Casimir bounds for Mn₆Fe₃ as a tube of 3 stacked triangles

Sites 1, 2, 3 are Fe³⁺ (s = 5/2); sites 4…9 are Mn³⁺ (s = 2). H = Σ J Sᵢ·Sⱼ over 15 bonds (model values, cm⁻¹):
J = 20 on 1–4, 2–5, 3–6
J = 10 on 1–2, 1–3, 2–3
J = 4 on 4–5, 4–6, 5–6, 7–8, 7–9, 8–9
J = −4 on 4–7, 5–8, 6–9
Bound E₀, the lowest of its 3,375,000 energies, by splitting H into solvable pieces.

Bounds are rounded outwards (lower ones down, upper ones up). Gaps, the slack and its shares come from the printed numbers.

If H is a sum of pieces, E₀ is at least the sum of their lowest eigenvalues. S(A) sums the spins on the sites A, so S(A)² = Σ s(s+1) + 2Σ Sᵢ·Sⱼ. Two such spins of sizes a and b, coupled to c (written a ⊗ b → c), have S(A)·S(B) = [c(c+1) − a(a+1) − b(b+1)]/2. Images are under the 6 symmetries generated by (2 3)(5 6)(8 9) and (1 2)(4 5)(7 8).

Minimizing each bond, E₀ ≥ −3×10×(5/2)×(5/2 + 1) − 3×20×2×(5/2 + 1) − 6×4×2×(2 + 1) − 3×4×2×2 = −874.5. That would need S₁·S(2,3,4) = −2×8.75 − 7 = −24.5, below its minimum −20.

A star is a site with some of its neighbours. A linear program shares the couplings among stars:
  5 S₁·S(2,3,4) ≥ −5×(5/2)×(7 + 1) = −100; likewise S₂·S(1,3,5) and S₃·S(1,2,6)
  2 S₄·S(1,5,6) ≥ −2×2×(13/2 + 1) = −30; likewise S₅·S(2,4,6) and S₆·S(3,4,5)
  2 S₇·S(8,9) ≥ −2×2×(4 + 1) = −20; likewise S₈·S(7,9) and S₉·S(7,8)
  13 S₁·S₄ ≥ −13×2×(5/2 + 1) = −91; likewise S₂·S₅ and S₃·S₆
  −4 S₄·S₇ ≥ −4×2×2 = −16; likewise S₅·S₈ and S₆·S₉
Pairs in several pieces get their full J: 2×5 = 10 on 1–2; 13 + 5 + 2 = 20 on 1–4; 2×2 = 4 on 4–5, 7–8 (and pairs equivalent by symmetry). So E₀ ≥ −3×100 − 3×30 − 3×20 − 3×91 − 3×16 = −771. No weights do better: ⟨Sᵢ·Sⱼ⟩ = −6.5 on 1–2, 1–3, 2–3; −7 on 1–4, 2–5, 3–6; −4 on 4–5, 4–6, 5–6; 4 on 4–7, 5–8, 6–9; −5 on 7–8, 7–9, 8–9 obeys all such inequalities at this energy. But it makes S(1,2,3)² = 26.25 + 2×(−3×6.5) = −12.75, below its minimum 0.75.

Adding triangles:
  5 S(1,2,3)² ≥ 5×(1/2)×(3/2) = 3.75
  2 S(4,5,6)² ≥ 0
  2 S(7,8,9)² ≥ 0
  20 S₁·S₄ ≥ −20×2×(5/2 + 1) = −140; likewise S₂·S₅ and S₃·S₆
  −4 S₄·S₇ ≥ −4×2×2 = −16; likewise S₅·S₈ and S₆·S₉
Subtract the squares' s(s+1) terms, 15×8.75 + 12×6 = 203.25. So E₀ ≥ 3.75 − 3×140 − 3×16 − 203.25 = −667.5. Bicliques such as S(1,5)·S(2,4) gain nothing.

S(A)², S(B)² and S(A)·S(B) commute, so mixed pieces are solvable too, bonded or not:
  (23/20) S₄·S(1,5,6,8,9) + (3/20) S(1,5,6,8,9)² is least at 2 ⊗ 15/2 → 11/2: (23/20)×(−17) + (3/20)×(255/4) = −799/80 [3 images]
  (2/5) S(4,5,6)·S(7,8,9) + (61/40) S(7,8,9)² is least at 6 ⊗ 0 → 6: (2/5)×0 + (61/40)×0 = 0
  −(33/10) S₄·S(2,3,5,6) + (33/10) S(2,3,5,6)² is least at 2 ⊗ 1 → 3: −(33/10)×2 + (33/10)×2 = 0 [3 images]
  −(7/10) S₇·S(2,3,5,6) + (7/10) S(2,3,5,6)² is least at 2 ⊗ 1 → 3: −(7/10)×2 + (7/10)×2 = 0 [3 images]
  −(23/20) S(1,4)·S(8,9) + (57/40) S(1,4)² + (1/8) S(8,9)² is least at 1/2 ⊗ 2 → 5/2: −(23/20)×1 + (57/40)×(3/4) + (1/8)×6 = 107/160 [3 images]
  −5 S₄·S(2,3,7) + S(2,3,7)² is least at 2 ⊗ 5 → 7: −5×10 + 30 = −20 [3 images]
  −(9/20) S₁·S(8,9) + (1/5) S(8,9)² is least at 5/2 ⊗ 2 → 9/2: −(9/20)×5 + (1/5)×6 = −21/20 [3 images]
Pairs in several pieces get their full J: 33/5 + 2 + 7/5 = 10 on 1–2; 2×33/5 + 57/20 + 2×7/5 + 23/20 = 20 on 1–4; 33/5 + 7/5 + 3/10 − 33/10 − 5 = 0 on 1–5; 2 + 3/10 − 9/20 − 7/10 − 23/20 = 0 on 1–8; 33/5 + 7/5 + 2×23/20 + 3/10 − 2×33/10 = 4 on 4–5; 2/5 + 2×3/10 − 5 = −4 on 4–7; 23/20 + 2/5 + 3/10 − 7/10 − 23/20 = 0 on 4–8; 61/20 + 2/5 + 3/10 + 1/4 = 4 on 7–8 (and pairs equivalent by symmetry). Subtract the squares' s(s+1) terms, (198/5)×6 + (1389/40)×(35/4) = 86631/160. So E₀ ≥ −3×799/80 + 3×107/160 − 3×20 − 3×21/20 − 86631/160 = −12651/20.

Any state's mean energy bounds E₀ from above. A collinear state with 2, 3, 4, 7 down frustrates 2–3, 5–6, 8–9 and gives −3×100 − 2×62.5 − 7×16 + 2×16 + 62.5 = −442.5. In a coupled state Sᵢ acts as gᵢS(A) (projection theorem), with g = 1 at first. Joining A to B adds the energy K times the product S(A)·S(B), where K = Σ J gᵢgⱼ over the bonds between them:
  Align S(1,6) to 9/2: g = 4/9 for s = 2 and 5/9 for s = 5/2.
  S₇ with S₈, 2 ⊗ 2 → 3: product (12 − 6 − 6)/2 = 0, K = 4, energy 0; g scales by 1/2 and 1/2.
  S₂ with S₅, 5/2 ⊗ 2 → 1/2: product (0.75 − 8.75 − 6)/2 = −7, K = 20, energy −140; g scales by (8.75 − 7)/0.75 = 7/3 and −4/3.
  S(7,8) with S₉, 3 ⊗ 2 → 1: product (2 − 12 − 6)/2 = −8, K = 2×4×(1/2) = 4, energy −32; g scales by (12 − 8)/2 = 2 and −1.
  S₃ with S(7,8,9), 5/2 ⊗ 1 → 7/2: product (15.75 − 8.75 − 2)/2 = 2.5, K = 0, energy 0; g scales by (8.75 + 2.5)/15.75 = 5/7 and 2/7.
  S(2,5) with S(3,7,8,9), 1/2 ⊗ 7/2 → 3: product (12 − 0.75 − 15.75)/2 = −2.25, K = 10×(5/7)×(7/3) − 4×(−4/3)×(2/7) = 382/21, energy −573/14; g scales by (0.75 − 2.25)/12 = −1/8 and 9/8.
  S(2,3,5,7,8,9) with S₄, 3 ⊗ 2 → 5: product (30 − 12 − 6)/2 = 6, K = 4×(1/6) − 4×(9/28) = −13/21, energy −26/7; g scales by (12 + 6)/30 = 3/5 and 2/5.
  S(1,6) with S(2,3,4,5,7,8,9), 9/2 ⊗ 5 → 1/2: product (0.75 − 24.75 − 30)/2 = −27, K = 10×(−7/40)×(5/9) + 10×(27/56)×(5/9) + 20×(2/5)×(5/9) + 20×(4/9)×(27/56) + 4×(2/5)×(4/9) + 4×(1/10)×(4/9) − 4×(−27/140)×(4/9) = 7351/630, energy −22053/70.
So E₀ ≤ −140 − 32 − 573/14 − 26/7 − 22053/70 = −18609/35, with S = 1/2.

method | certified E₀ | relative gap to −587.66
15 bonds | ≥ −874.50 | 49%
+ 57 stars | ≥ −771.00 | 31%
+ 3 triangles | ≥ −667.50 | 14%
+ 6 bicliques | ≥ −667.50 | 14%
19 pieces as above | ≥ −632.55 | 7.6%
best mixed pieces found (0.2 s) | ≥ −632.42 | 7.6%
SDP, ⟨O†O⟩ ≥ 0 for O linear in the spins (9 moments, <0.1 s) | ≥ −710.00 | 21%
SDP, O quadratic (138 moments, 0.1 s) | ≥ −597.91 | 1.7%
collinear | ≤ −442.50 | 25%
coupled | ≤ −531.68 | 9.5%
matrix-product state (80 multiplets kept, S = 1/2, 2 s) | ≤ −587.66 | 0

Uncertified ⟨Sᵢ·Sⱼ⟩, averaged over images, in the matrix-product state (coupled state in brackets): −3.37 (−2.79) on 1–2, −6.52 (−6.26) on 1–4, −1.99 (−1.67) on 4–5, 3.27 (1.70) on 4–7, −2.69 (−2.67) on 7–8. The last split's slack, −587.66 + 632.55 = 44.89, divides among its pieces by how far their means in that state (from unrounded correlations) exceed their minima:
piece | mean | minimum | share with images
−5 S₄·S(2,3,7) + S(2,3,7)² | −15.14 | −20 | 32%
−3.3 S₄·S(2,3,5,6) + 3.3 S(2,3,5,6)² | 4.7 | 0 | 31%
−1.15 S(1,4)·S(8,9) + 1.425 S(1,4)² + 0.125 S(8,9)² | 2.55 | 107/160 | 13%
−0.7 S₇·S(2,3,5,6) + 0.7 S(2,3,5,6)² | 1.1 | 0 | 7%
1.15 S₄·S(1,5,6,8,9) + 0.15 S(1,5,6,8,9)² | −8.99 | −9.9875 | 7%
0.4 S(4,5,6)·S(7,8,9) + 1.525 S(7,8,9)² | 2.6 | 0 | 6%
−0.45 S₁·S(8,9) + 0.2 S(8,9)² | −0.52 | −1.05 | 4%